Foreseeing from small pieces where a 2-RDM bound needs help: 10 electrons in 8 orbitals of methanethiol with its S–H6 bond stretched to 2.30 Å

Methanethiol (CH₄S, SMILES CS), with its S–H6 bond stretched from 1.33 to 2.30 Å. Bond lengths in Å: C–S 1.82; C–H4 1.08. We keep 10 electrons in 8 localized RHF/6-31G orbitals, and freeze the other 16. Filled in the mean field: 1 = s(S), 2 = σ(C–H4), 3 = σ(C–S), 4 = σ(S–H6), 5 = p(S). Empty: 6 = σ*(S–H6), 7 = σ*(C–S), 8 = σ*(C–H4).

H = Σ h_pq E_pq + ½ Σ (pq|rs)(E_pq E_rs − δ_qr E_ps), where E_pq = a_p†a_q + b_p†b_q, and a and b annihilate up and down electrons. Our bounds are for this finite model, defined by these rounded integrals, with h_pq = h_qp, (pq|rs) = (qp|rs) = (rs|pq) and all others zero. Repulsion integrals under 15 were replaced by their mean field. All energies are in millihartree.
h11 = −3923, h22 = −3396, h33 = −4064, h44 = −3010, h55 = −3532, h66 = −2915, h77 = −3309, h88 = −2488, h12 = −10, h13 = −258, h14 = −111, h16 = −66, h17 = 159, h23 = −147, h24 = 68, h26 = −9, h27 = −119, h28 = −284, h34 = −34, h37 = 169, h38 = −48, h46 = −642, h48 = 37, h67 = −24, h68 = 31, h78 = −12
(11|11) = 562, (11|22) = 217, (11|33) = 369, (11|44) = 329, (11|55) = 468, (11|66) = 350, (11|77) = 372, (11|88) = 211, (22|22) = 680, (22|33) = 382, (22|44) = 185, (22|55) = 230, (22|66) = 195, (22|77) = 393, (22|88) = 630, (33|33) = 577, (33|44) = 291, (33|55) = 386, (33|66) = 301, (33|77) = 510, (33|88) = 378, (44|44) = 407, (44|55) = 313, (44|66) = 409, (44|77) = 277, (44|88) = 185, (55|55) = 472, (55|66) = 325, (55|77) = 365, (55|88) = 225, (66|66) = 435, (66|77) = 288, (66|88) = 193, (77|77) = 499, (77|88) = 392, (88|88) = 633
(13|13) = 26, (14|14) = 39, (15|15) = 94, (16|16) = 51, (17|17) = 46, (23|23) = 18, (27|27) = 21, (28|28) = 156, (35|35) = 25, (37|37) = 130, (38|38) = 16, (46|46) = 153, (56|56) = 15, (57|57) = 18, (78|78) = 20
(11|17) = 32, (11|27) = 17, (11|28) = 18, (11|37) = −100, (11|46) = 125, (11|67) = 15, (22|17) = −42, (22|23) = 20, (22|26) = 43, (22|37) = 110, (22|38) = 24, (22|46) = 43, (22|48) = −18, (33|13) = 42, (33|17) = −62, (33|23) = 22, (33|24) = −16, (33|27) = 26, (33|28) = 79, (33|37) = 29, (33|46) = 90, (44|14) = 28, (44|16) = 33, (44|26) = −17, (44|28) = 22, (44|37) = −47, (44|46) = −38, (55|13) = 21, (55|27) = 16, (55|28) = 23, (55|37) = −79, (55|46) = 103, (66|14) = 17, (66|16) = 24, (66|26) = −18, (66|28) = 21, (66|37) = −52, (66|46) = −46, (77|13) = 20, (77|17) = −41, (77|23) = 16, (77|27) = 18, (77|28) = 89, (77|37) = 49, (77|46) = 84, (88|17) = −41, (88|26) = 39, (88|28) = −20, (88|37) = 113, (88|38) = 18, (88|46) = 40, (88|48) = −19
(13|17) = −32, (14|16) = 44, (15|35) = 23, (15|57) = −17, (23|27) = 17, (23|78) = 15, (26|37) = 15, (27|78) = 17, (28|37) = 44, (28|68) = 15, (35|57) = −19, (37|46) = −31, (38|78) = 16

We want to raise a lower bound on the energy E of the lowest singlet. In a large molecule, trying every condition would be too slow. Can small pieces of it, as in the method of increments, tell us which to add? The variational 2-RDM (two-electron reduced density matrix) lower bound, or bootstrap, is a semidefinite program. Its unknowns are the one- and two-body moments (expectation values), and it minimizes ⟨H⟩ under conditions that the true state meets. The moments that it finds, the minimizer, need not be those of any state. They can be taken real, and averaged over spin rotations and the changes of orbitals' signs that leave H unchanged. We start with the sum rules ⟨N⟩ = 10, ⟨E_pq N⟩ = 10⟨E_pq⟩ and ⟨S²⟩ = 0, and with ⟨O†O⟩ ≥ 0 for every O that removes two electrons (the P condition), adds two (Q) or moves one (G). At each step we try several further conditions, and keep the cheapest that gains at least nine tenths as much as the best.

For orbital 1, say, n1 = E11, m1 = 2 − n1, S1 is its spin, and z1, s1 and d1 project on zero, single and double occupation. A configuration lists the number of electrons in each orbital. The upper bound comes from a trial state, here the lowest singlet eigenvector, at −20969.080. Its main configurations, with their weights rounded down, are 22222000 85.5%, 22202200 11.4%, 22022020 0.84%, 20222002 0.68%, 12212200 0.30%, 21122011 0.15%. Numbers are computed in floating point unless they are called proved. Proved bounds are rounded outwards. Unproved energies and gains can be off by 1 in their last digit, as we round them so that they add up. Working uses the printed numbers, an expectation value given without working uses the unrounded moments, and a 0 may be a small number rounded.

We group each empty orbital with the filled one with which it has the largest exchange integral (pq|pq), which gives {1}, {2,8}, {3,7}, {4,6} and {5}. A piece is a few of these groups, with the other orbitals frozen at their mean-field occupations. P, Q and G are exact for two electrons or two holes, so the error starts with pairs of groups. We compare them with the lowest singlet of each such piece that has two to four empty orbitals.
piece | filled orbitals | largest integral that excites both | gap
{2,3,7,8} | σ(C–H4) and σ(C–S) | (28|37) = 44 | 0.660
{2,4,6,8} | σ(C–H4) and σ(S–H6) | none | 0.097
{3,4,6,7} | σ(C–S) and σ(S–H6) | (37|46) = −31 | 0.212
If these errors simply added, the whole bound's would be 0.969.

Step 1. P, Q and G give −20972.785, which leaves a gap of 3.705. We show a few of the moments, rounded, in units of 10⁻⁴. We mostly pick ones that differ a lot from the trial state's, or that a test below depends on.
moment | meaning | trial state | minimizer
d8 | σ*(C–H4) doubly occupied | 81 | 90
m1n7 | holes in s(S) times electrons in σ*(C–S) | 47 | 107
m3n6 | holes in σ(C–S) times electrons in σ*(S–H6) | 78 | 404
m3n7 | holes in σ(C–S) times electrons in σ*(C–S) | 441 | 510
n6n7 | electrons in σ*(S–H6) times electrons in σ*(C–S) | 83 | 470
S3·S8 | spin correlation of σ(C–S) and σ*(C–H4) | 1 | 21
E62E73 | electrons from σ(C–H4) to σ*(S–H6) and from σ(C–S) to σ*(C–S) | −381 | −792
Against the trial state, the minimizer changes the terms of H that move no electrons by +7.40. Among the others, it saves most on moving two electrons from σ(C–H4) and σ(C–S) to σ*(S–H6) and σ*(C–S) (−1.23), then two electrons from σ(C–S) and σ(S–H6) to σ*(S–H6) and σ*(C–S) (−1.13), then an electron from σ(S–H6) to σ*(S–H6) (−1.10).
With K = n6 + n7 + n8 electrons excited, ⟨K(K − 1)⟩/⟨K⟩ would be 1 for double excitations alone. It is 1.08 in the trial state and 1.53 in the minimizer, whose excitations come in larger bunches.

To find the numbered tests, we scan thousands of simple inequalities at the minimizer, and pick a few that it breaks, favouring short ones with a large estimated gain.

(1) An odd number of electrons in s(S), σ(C–S), p(S) and σ*(C–S) leaves a net spin. With Y = m1 + m3 + m5 − n7 − 1 and T = S1 + S3 − S5 + S7, Y + 2Tz is odd, so its square is at least 1, and averaging over rotations gives 3Y² + 4T² ≥ 3.
⟨Y²⟩ = ⟨1 − m1 − m3 − m5 + 3 n7 + 2 z1 + 2 z3 + 2 z5 + 2 d7 + 2 m1m3 + 2 m1m5 − 2 m1n7 + 2 m3m5 − 2 m3n7 − 2 m5n7⟩ = 10000 − 105 − 291 − 41 + 3(316) + 2(28) + 2(107) + 2(17) + 2(135) + 2(50) + 2(2) − 2(107) + 2(25) − 2(510) − 2(47) = 9911
⟨T²⟩ = ⟨¾ s1 + ¾ s3 + ¾ s5 + ¾ s7 + 2 S1·S3 − 2 S1·S5 + 2 S1·S7 − 2 S3·S5 + 2 S3·S7 − 2 S5·S7⟩ = ¾(50) + ¾(76) + ¾(6) + ¾(47) + 2(−5) − 2(0) + 2(−3) − 2(4) + 2(−36) − 2(−1) ≈ 40
⟨3Y² + 4T² − 3⟩ = 3(9911) + 4(40) − 30000 = −107, which is impossible. The trial state gives 54.

(2) W = S2·S8 − 3 S3·S8 vanishes unless σ*(C–H4) has an unpaired electron. If only orbital 2 has one too, W ≥ −¾, and if only 3 has, W ≥ −¾. If both have, W is −½ in the quartet and ½ ± ½√13 in the doublets. So, rounding down, W ≥ −(11/8) s8.
⟨(11/8) s8 + S2·S8 − 3 S3·S8⟩ = (11/8)(25) + (−12) − 3(21) ≈ −41, which is impossible. The trial state gives 11.9.

Erdahl's T1 condition is ⟨O†O + OO†⟩ ≥ 0 for any sum O of products of three annihilators. The three-body terms cancel. Braces limit O to some orbitals. We can ask that a few orbitals have a positive reduced density matrix, with only the electron numbers and spins that the other orbitals can complete. Its higher moments are new unknowns, shared with any other condition on those orbitals.
A condition's cost is its number of Lagrange multipliers: one for an equation or inequality, and r(r + 1)/2 for each spin block with r rows, which makes 6304 for P, Q and G. Its gain is the rise in the bound when we add it and solve again. Its gain in its piece is defined in the same way, for the piece made of its own orbitals, with the conditions kept so far that lie there.
condition | cost | gain in its piece | gain
T1 on {2,3,7,8} | 220 | 0.608 | 0.374
T1 on {2,4,6,8} | 220 | 0.074 | 0.229
T1 on {3,4,6,7} | 220 | 0.155 | 0.040
density matrix of {2,3,7,8} | 902 | 0.660 | 1.025
density matrix of {2,4,6,8} | 902 | 0.097 | 0.552
density matrix of {3,4,6,7} | 902 | 0.212 | 0.367
We keep the density matrix of {2,3,7,8}, and the gap falls to 2.680.

Step 2.
moment | meaning | trial state | minimizer
m3n6 | holes in σ(C–S) times electrons in σ*(S–H6) | 78 | 380
m4n7 | holes in σ(S–H6) times electrons in σ*(C–S) | 76 | 387
n6n7 | electrons in σ*(S–H6) times electrons in σ*(C–S) | 83 | 484
E64 | an electron from σ(S–H6) to σ*(S–H6) | −84 | −81
E73E64 | electrons from σ(C–S) to σ*(C–S) and from σ(S–H6) to σ*(S–H6) | 555 | 711
⟨K(K − 1)⟩/⟨K⟩ is 1.44, against 1.08 in the trial state.

T2 is like T1, but for products of a creator followed by two annihilators. The negative eigenvalues of the whole T1 matrix, over spin orbitals, add up to −872 in those units, with most weight on products of the orbitals 268 (11%), 278 (9%), 366 (8%) and 447 (8%). Those of T2 add up to −5127, led by 6†47 (8%), 4†36 (5%), 6†46 (3%) and 4†26 (3%).

T2′ extends T2 by letting each of its two squares add its own single annihilators, on any of the same orbitals, to O. Doublet or quartet limits O to that spin.
condition | cost | gain in its piece | gain
T1 on {3,4,6,7} | 220 | 0.155 | 0.023
quartet T2 on {2,3,7,8} | 300 | 0.000 | 0.000
T1 on {2,3,5,7,8} | 875 | 0.000 | 0.000
density matrix of {2,4,6,8} | 902 | 0.097 | 0.581
quartet T2 on {2,3,5,7,8} | 1275 | 0.000 | 0.004
T2′ on {2,3,7,8} | 2928 | 0.000 | 0.000
T2′ on {2,4,6,8} | 2928 | 0.097 | 0.334
T2′ on {3,4,6,7} | 2928 | 0.212 | 0.094
We keep the density matrix of {2,4,6,8}, and the gap falls to 2.099.

Step 3.
moment | meaning | trial state | minimizer
z5 | p(S) empty | 7 | 16
m3n6 | holes in σ(C–S) times electrons in σ*(S–H6) | 78 | 380
n6n7 | electrons in σ*(S–H6) times electrons in σ*(C–S) | 83 | 446
S5·S6 | spin correlation of p(S) and σ*(S–H6) | 0 | −7
E73E64 | electrons from σ(C–S) to σ*(C–S) and from σ(S–H6) to σ*(S–H6) | 555 | 701
⟨K(K − 1)⟩/⟨K⟩ is 1.32, against 1.08 in the trial state.

(3) The spin of p(S) can't pair fully with σ(S–H6) and σ*(S–H6) at once. They have spin j ≤ 1, and its product with a spin ½ is at least −(j + 1)/2. So S5·(S4 + S6) ≥ −s5.
⟨s5 + S4·S5 + S5·S6⟩ = 6 + (−3) + (−7) = −4, which is impossible. The trial state gives 0.

From here on, if no candidate gains much, we also try T2′ on one or two pieces of three groups, which we pick by an estimate on the whole molecule.
condition | cost | gain in its piece | gain
quartet T2 on {2,3,7,8} | 300 | 0.000 | 0.000
T1 on {1,2,4,6,8} | 875 | 0.001 | 0.028
T1 on {2,3,5,7,8} | 875 | 0.000 | 0.000
density matrix of {3,4,6,7} | 902 | 0.212 | 0.299
T2′ on {2,4,6,8} | 2928 | 0.000 | 0.000
T2′ on {1,3,4,6,7} | 10455 | 0.827 | 0.634
T2′ on {2,3,4,6,7,8} | 30201 | 0.583 | 0.853
The last addition has cut the gain of T2′ on {2,4,6,8} from 0.334 to 0.000. We keep T2′ on {2,3,4,6,7,8}, and the gap falls to 1.246.

Step 4.
moment | meaning | trial state | minimizer
z5 | p(S) empty | 7 | 13
n6n7 | electrons in σ*(S–H6) times electrons in σ*(C–S) | 83 | 163
S3·S6 | spin correlation of σ(C–S) and σ*(S–H6) | 0 | −9
S5·S6 | spin correlation of p(S) and σ*(S–H6) | 0 | −5
E64 | an electron from σ(S–H6) to σ*(S–H6) | −84 | −74
Against the trial state, the minimizer changes the terms of H that move no electrons by +2.89. Among the others, it saves most on moving an electron from σ(S–H6) to σ*(S–H6) (−0.67), then a pair from s(S) to σ*(C–S) (−0.55), then a pair from s(S) to σ*(S–H6) (−0.50).

The negative eigenvalues of T1 add up to −121, led by 466 (19%), 278 (9%), 177 (8%) and 166 (8%). Those of T2 add up to −723, led by 4†46 (4%), 6†37 (3%), 6†46 (3%) and 1†46 (3%).

(4) The spin of σ*(S–H6) can couple to p(S) only while that holds one electron, and S5·S6 is −¾ in a singlet and ¼ in a triplet. So S5·S6 ≥ −¾ s5.
⟨¾ s5 + S5·S6⟩ = ¾(3) + (−5) = −2.75, which is impossible. The trial state gives 0.

condition | cost | gain in its piece | gain
T1 on {2,3,7,8} | 220 | 0.000 | 0.000
T1 on {2,4,6,8} | 220 | 0.000 | 0.000
quartet T2 on {1,2,4,6,8} | 1275 | 0.001 | 0.073
T2′ on {3,4,6,7} | 2928 | 0.212 | 0.000
T2′ on {1,3,4,6,7} | 10455 | 0.827 | 0.435
T2′ on {3,4,5,6,7} | 10455 | 0.479 | 0.018
We keep T2′ on {1,3,4,6,7}, and the gap falls to 0.811.

In one more step we solve with 10 conditions, but the one that we would keep narrows the gap by only 4%. We stop without it.

At two of the four steps, a condition with the largest gain in its piece also gained most in the whole. These four additions cost 42460. Leaving out each addition in turn would lose 0.019, 0.011, 0.654 and 0.435. For comparison, P, Q and G would leave 1.416 with all of T1 at a cost of 15792, or 0.108 with all of T2′ at a cost of 164856.

For the conditions that we kept, the Lagrange multipliers write H as a constant plus terms with nonnegative expectation values (a sum-of-squares certificate, too long to print). Rounding them and the trial state, checking in exact arithmetic and rounding the result outwards proves −20969.891 ≤ E ≤ −20969.079.
Evaluating the certificate in the trial state shows where the remaining gap is, rounded so as to add up: 0.054 in P, 0.118 in Q, 0.162 in G, 0.014 in the density matrix of {2,3,7,8}, 0.016 in the density matrix of {2,4,6,8}, 0.209 in T2′ on {2,3,4,6,7,8} and 0.238 in T2′ on {1,3,4,6,7}.